Choosing operators to bound an observable: one N–H σ bond and one unpaired electron of the aminomethyl radical with its C–N bond stretched to 1.90 Å

The aminomethyl radical (CH₄N, SMILES [CH2]N), with its C–N bond stretched from 1.39 to 1.90 Å. Bond lengths in Å: N–H6 1.01. We keep 3 electrons in 3 localized ROHF/6-31G* orbitals of the doublet, and freeze the other 14. Filled in the mean field: 1 = σ(N–H6). Half filled: 2 = p(C). Empty: 3 = σ*(N–H6).

Let a_p and b_p remove an up and a down electron from orbital p, and E_pq = a_p†a_q + b_p†b_q. Then H = Σ h_pq E_pq + ½ Σ (pq|rs) (E_pq E_rs − δ_qr E_ps) is defined by these rounded integrals, with h_pq = h_qp and (pq|rs) = (qp|rs) = (rs|pq). Any others are set to zero. That can drop small repulsion integrals, apart from their mean field, which we add to h. With that and the rounding, this H is only a model of the active space. Energies are in millihartree.
h11 = −1817, h22 = −873, h33 = −793, h12 = 11, h13 = −83
(11|11) = 772, (11|22) = 241, (11|33) = 681, (22|22) = 570, (22|33) = 228, (33|33) = 665
(12|12) = 3, (13|13) = 168
(11|12) = −14, (11|13) = 56, (22|12) = 4, (22|13) = 28, (22|23) = −2, (33|12) = −11, (33|13) = 13, (33|23) = 2
(13|23) = −4

E₀ is the lowest energy of this finite-basis H for 3 electrons with total spin 1/2. ⟨H⟩ is linear in the moments γ_pq = ⟨E_pq⟩ and Γ(pq|rs) = ⟨E_pq E_rs⟩ − δ_qr γ_ps, the spin-free one- and two-electron reduced density matrices (RDMs). As H is real, we can take the state to be real, with γ_pq = γ_qp and Γ(pq|rs) = Γ(rs|pq) = Γ(qp|sr). Minimizing ⟨H⟩ over all values of the moments that meet a chosen set of necessary conditions is a semidefinite program, and gives a lower bound (the variational 2-RDM method, or bootstrap).

Our operators are the excitations E_pq, the triplet excitations M_pq = √6 b_p†a_q, the singlet pairs S_pq = b_q a_p + b_p a_q, the triplet pairs T_pq = √6 a_q a_p, the hole pairs S† and T†, and c_p = √2 a_p and c†. The square roots only clear fractions. Averaging a state over all directions of its spin leaves γ and Γ unchanged, so we always do so, for trial states too. Then γ and Γ determine the averages of our operators' products. Normal ordering gives
⟨E_pq†E_rs⟩ = δ_pr γ_qs + Γ(qp|rs)
⟨M_pq†M_rs⟩ = 3δ_pr γ_qs − Γ(qp|rs) − 2Γ(qs|rp)
⟨S_pq†S_rs⟩ = Γ(pr|qs) + Γ(ps|qr)

The N-representability conditions that we impose are:
- Sum rules, two for the number of electrons and one for the total spin: Σ γ_pp = 3, Σ_r Γ(pq|rr) = 2γ_pq and Σ Γ(pq|qp) = 0.
- Box bounds: 0 ≤ γ_pp ≤ 2, 0 ≤ Γ(pp|qq) ≤ 4, and any other γ is within ±1 and Γ within ±2.
- ⟨A†A⟩ ≥ 0 for each single operator A above.
- The square O†O has ⟨O†O⟩ ≥ 0 for every real combination O of the operators in a chosen basis, so that their moment matrix ⟨A†B⟩ is positive semidefinite. It has a block for each type of operator, and the constant 1 counts as type E. Complete blocks give the P (S, T), Q (S†, T†) and G (E, M) conditions.

This H is small enough to diagonalize, so we do that first. To make a trial state, we take the main kets of the exact lowest state, and optimize and round their amplitudes. This trial state, which we don't normalize, gives an upper bound. In its kets, pq creates the singlet pair a_p†b_q† + a_q†b_p†, pp creates a_p†b_p†, and a lone p creates a_p†.
ψ = 200|11 2⟩ − 17|33 2⟩ − |13 2⟩
Its energy is U ≈ −3270.633, and its correlation energy, counted from its first ket, is 14.6. The orbitals hold 1.99, 1.00 and 0.01 electrons. By the gap we mean U minus the lower bound, and by a gain or loss a rise or fall of the lower bound. We also solve with complete blocks beforehand, and use that bound and E₀ to judge our progress and decide when to stop.

We want to bound X = γ33 in the lowest state with this number and spin. It is the number of electrons in orbital 3, and is 0.01440 in ψ. That lowest state has ⟨H⟩ ≤ U, so we add that to the conditions, and find the least and the greatest X that they allow. We start from 6 operators, and add 3 by a greedy search for the energy's bound. That gives this basis:
Complete blocks: S†
Block S: S13, S23, S33

We first find the interval that complete blocks allow, so that we can stop if ours gets nearly as narrow. At each step we look for single operators or groups of up to three that would rule out the solution at either end, and shortlist them by cheap estimates that use ψ. We try each candidate by solving for both ends again, and keep the one that narrows the interval most per operator. Those that we show or work through are picked afterwards: the winner, the best for each end and for the energy, and a sample that favours the better ones. We give each with the lowest eigenvalue that its block would have at each end's solution, and with what it would gain for the energy's own lower bound. The ends are rounded outwards, and their rises and falls follow from the rounded ends. Choices are made before rounding, and ties or very near ties are broken arbitrarily. Gains, losses and computed bounds follow from the rounded gaps, so a very small gain or loss shows as zero. Moments, matrix entries, weights and other diagnostics are each rounded from unrounded values, so they can disagree in the last digits, or show as zero when small. Numbers are computed in floating point unless they are called proved. Proved bounds are also rounded outwards, and the proof rounds U up. By the minimizer we mean the optimal moments, taken near their analytic centre if they aren't unique.

Step 1. Now 0.0015 ≤ X ≤ 0.0460, and the gap is 6.24. We try 7 candidates.
The solution with the greatest X has Γ(13|13) = −0.30 (−0.17 in ψ; coefficient 168 in ⟨H⟩, counting every term with this moment), Γ(33|33) = 0.000 (0.014 in ψ) and Γ(11|11) = 1.95. For O = S33 + 0.1 S11,
⟨O†O⟩ = 2Γ(33|33) + 0.02Γ(11|11) + 0.4Γ(13|13) = 0.000 + 0.039 − 0.120 = −0.081, against 0.0009 in ψ.
add | eigenvalue at the least X | at the greatest | rise of the least X | fall of the greatest | gain for the energy
E12, E13 | −1.0 | −0.95 | 0.0024 | 0.0123 | 3.76
M11, M23 | −1.0 | −1.0 | 0.0024 | 0.0129 | 3.84
M12, M13 | −1.0 | −0.89 | 0.0024 | 0.0116 | 3.61
S11 | −0.0093 | −0.11 | 0.0016 | 0.0089 | 1.66
S12 | −0.62 | −0.70 | 0.0024 | 0.0163 | 4.00
S22 | −2.0 | −1.9 | 0.0024 | 0.0127 | 3.77
T12†, T13† | −2.0 | −2.0 | 0.0024 | 0.0128 | 3.81
We keep S12, which takes a singlet pair from σ(N–H6) and p(C).

Step 2. Now 0.0039 ≤ X ≤ 0.0297, and the gap is 2.236. We try 8 candidates, and show 5.
The solution with the greatest X has Γ(13|13) = −0.24 (−0.17 in ψ; coefficient 168 in ⟨H⟩), Γ(33|33) = 0.001 (0.014 in ψ) and Γ(11|11) = 1.97. For O = S33 + 0.1 S11,
⟨O†O⟩ = 2Γ(33|33) + 0.02Γ(11|11) + 0.4Γ(13|13) = 0.002 + 0.039 − 0.096 = −0.055, against 0.0009 in ψ.
add | at the least | at the greatest | rise | fall | energy
E13, E31 | −0.0039 | −0.012 | 0.0028 | 0.0035 | 0.942
M13, M22, M31 | −0.013 | −0.020 | 0.0059 | 0.0069 | 1.585
M13, M31 | −0.012 | −0.015 | 0.0059 | 0.0068 | 1.569
M13, M31, M33 | −0.017 | −0.016 | 0.0059 | 0.0068 | 1.574
S11 | −0.020 | −0.059 | 0.0087 | 0.0117 | 2.122
We keep S11, which takes a singlet pair from σ(N–H6).

Step 3. Now 0.01261 ≤ X ≤ 0.01794, and the gap is 0.114. We try 6 candidates, and show 5.
The solution with the least X has Γ(12|31) = 0.010 (0.000 in ψ; coefficient 0 in ⟨H⟩), γ23 = 0.010 (0.000 in ψ; coefficient 0 in ⟨H⟩), Γ(12|21) = −0.998 (−0.993 in ψ; coefficient 3 in ⟨H⟩), γ22 = 1, γ33 = 0.013 and Γ(13|31) = 0.000. For O = E12 − 0.8 E13,
⟨O†O⟩ = [γ22 + Γ(12|21)] + 0.64[γ33 + Γ(13|31)] − 1.6[γ23 + Γ(12|31)] = 0.002 + 0.008 − 0.032 = −0.022, against 0.016 in ψ.
add | at the least | at the greatest | rise | fall | energy
E11, E22, E23 | −0.019 | −0.016 | 0.00035 | 0.00032 | 0.027
E12, E13 | −0.014 | −0.012 | 0.00032 | 0.00029 | 0.025
M11, M23 | −0.014 | −0.012 | 0.00063 | 0.00074 | 0.051
S22 | −0.036 | −0.034 | 0.00067 | 0.00081 | 0.055
T12†, T13† | −0.030 | −0.027 | 0.00068 | 0.00082 | 0.055
We keep S22, which takes a singlet pair from p(C).

Step 4. Now 0.01328 ≤ X ≤ 0.01713, and the gap is 0.059. We try 11 candidates, and show 5.
The solution with the greatest X has Γ(33|33) = 0.0171 (0.0143 in ψ). For A = M33 and B = M31,
⟨A†A⟩ = 3γ33 − 3Γ(33|33) = 0
⟨A†B⟩ = 3γ13 − 3Γ(13|33) = −0.033, ⟨B†B⟩ = 3γ11 − 2Γ(11|33) − Γ(13|31) = 5.95
So O = A + 0.006B has ⟨O†O⟩ = −0.00018, against 0.000006 in ψ.
add | at the least | at the greatest | rise | fall | energy
E11, E13, E31 | −0.000030 | −0.000033 | 0.00004 | 0.00004 | 0.002
M11, M13 | −0.00011 | −0.00012 | 0.00007 | 0.00006 | 0.003
M13, M22, M31 | −0.00035 | −0.00039 | 0.00008 | 0.00008 | 0.005
M22, M31, M33 | −0.00019 | −0.00026 | 0.00040 | 0.00048 | 0.024
M31, M33 | −0.00015 | −0.00018 | 0.00024 | 0.00025 | 0.014
We keep M22, M31 and M33.

Step 5. Now 0.01368 ≤ X ≤ 0.01665, and the gap is 0.035. We try 5 candidates.
The solution with the least X has Γ(12|23) = −0.05 (0.00 in ψ; coefficient 0 in ⟨H⟩) and γ33 = 0.0137 (0.0144 in ψ). For A = M13, B = M31 and C = M22,
⟨A†A⟩ = 3γ33 − 2Γ(11|33) − Γ(13|31) = 0.0409
⟨A†B⟩ = −3Γ(13|13) = 0.494, ⟨B†B⟩ = 3γ11 − 2Γ(11|33) − Γ(13|31) = 5.96
⟨A†C⟩ = −2Γ(12|23) − Γ(13|22) = 0.104, ⟨B†C⟩ = −2Γ(12|23) − Γ(13|22) = 0.10, ⟨C†C⟩ = 3γ22 − 3Γ(22|22) = 3.00
So O = A − 0.08B − 0.03C has ⟨O†O⟩ = −0.0031, against 0.0028 in ψ.
add | at the least | at the greatest | rise | fall | energy
M11 | −0.000015 | −0.000022 | 0.00002 | 0.00001 | 0.000
M12 | −0.000010 | −0.000012 | 0.00003 | 0.00002 | 0.001
M13 | −0.0030 | −0.0038 | 0.00002 | 0.00002 | 0.001
M32 | −0.000030 | −0.000036 | 0.00002 | 0.00001 | 0.000
T13†, T23† | −0.000021 | −0.000022 | 0.00003 | 0.00003 | 0.001
We keep M12, which moves an electron from p(C) to σ(N–H6) and flips its spin.

Step 6. Now 0.01371 ≤ X ≤ 0.01663, and the gap is 0.034. We try 6 candidates.
The solution with the least X has γ33 = 0.0137 (0.0144 in ψ). For A = M33, B = M31 and C = M32,
⟨A†A⟩ = 3γ33 − 3Γ(33|33) = 0.000106
⟨A†B⟩ = 3γ13 − 3Γ(13|33) = −0.0234, ⟨B†B⟩ = 3γ11 − 2Γ(11|33) − Γ(13|31) = 5.96
⟨A†C⟩ = 3γ23 − 3Γ(23|33) = −0.0123, ⟨B†C⟩ = 3γ12 − 2Γ(12|33) − Γ(13|32) = −0.01, ⟨C†C⟩ = 3γ22 − 2Γ(22|33) − Γ(23|32) = 2.98
So O = A + 0.004B + 0.004C has ⟨O†O⟩ = −0.000037, against 0.000054 in ψ.
add | at the least | at the greatest | rise | fall | energy
M11 | −0.000021 | −0.000028 | 0.00002 | 0.00004 | 0.001
M13 | −0.0044 | −0.0054 | 0.00002 | 0.00003 | 0.001
M32 | −0.000051 | −0.000059 | 0.00001 | 0.00003 | 0.001
T12, T13 | −0.000017 | −0.000017 | 0.00000 | 0.00001 | 0.000
T12, T13, T23 | −0.000022 | −0.000024 | 0.00000 | 0.00001 | 0.000
T13†, T23† | −0.000019 | −0.000020 | 0.00002 | 0.00003 | 0.001
We keep M11, which flips the spin in σ(N–H6).

We have added 8 operators. We stop here, because little is left to gain in this way. A greedy search for the energy's bound, in which we allow larger groups, would have added the same ones.
basis | least X | greatest X | energy's gap
chosen for X | 0.01373 | 0.01659 | 0.033
complete | 0.01381 | 0.01650 | 0.029

For a proof, we bound H + fX from below with our basis, where 1/|f| is about the multiplier of the energy condition at each end. The certificates, rounded to rational numbers and verified in exact arithmetic, prove that in every state with this number and spin:
⟨H⟩ + 48X ≥ −3269.9737, so ⟨H⟩ ≤ −3270.6329 gives X ≥ 0.01373.
⟨H⟩ − 44X ≥ −3271.3628, so ⟨H⟩ ≤ −3270.6329 gives X ≤ 0.01659.
So we have proved 0.01373 ≤ X ≤ 0.01659 in the lowest state of this H with this number and spin. The exact state from our earlier diagonalization has X ≈ 0.01512.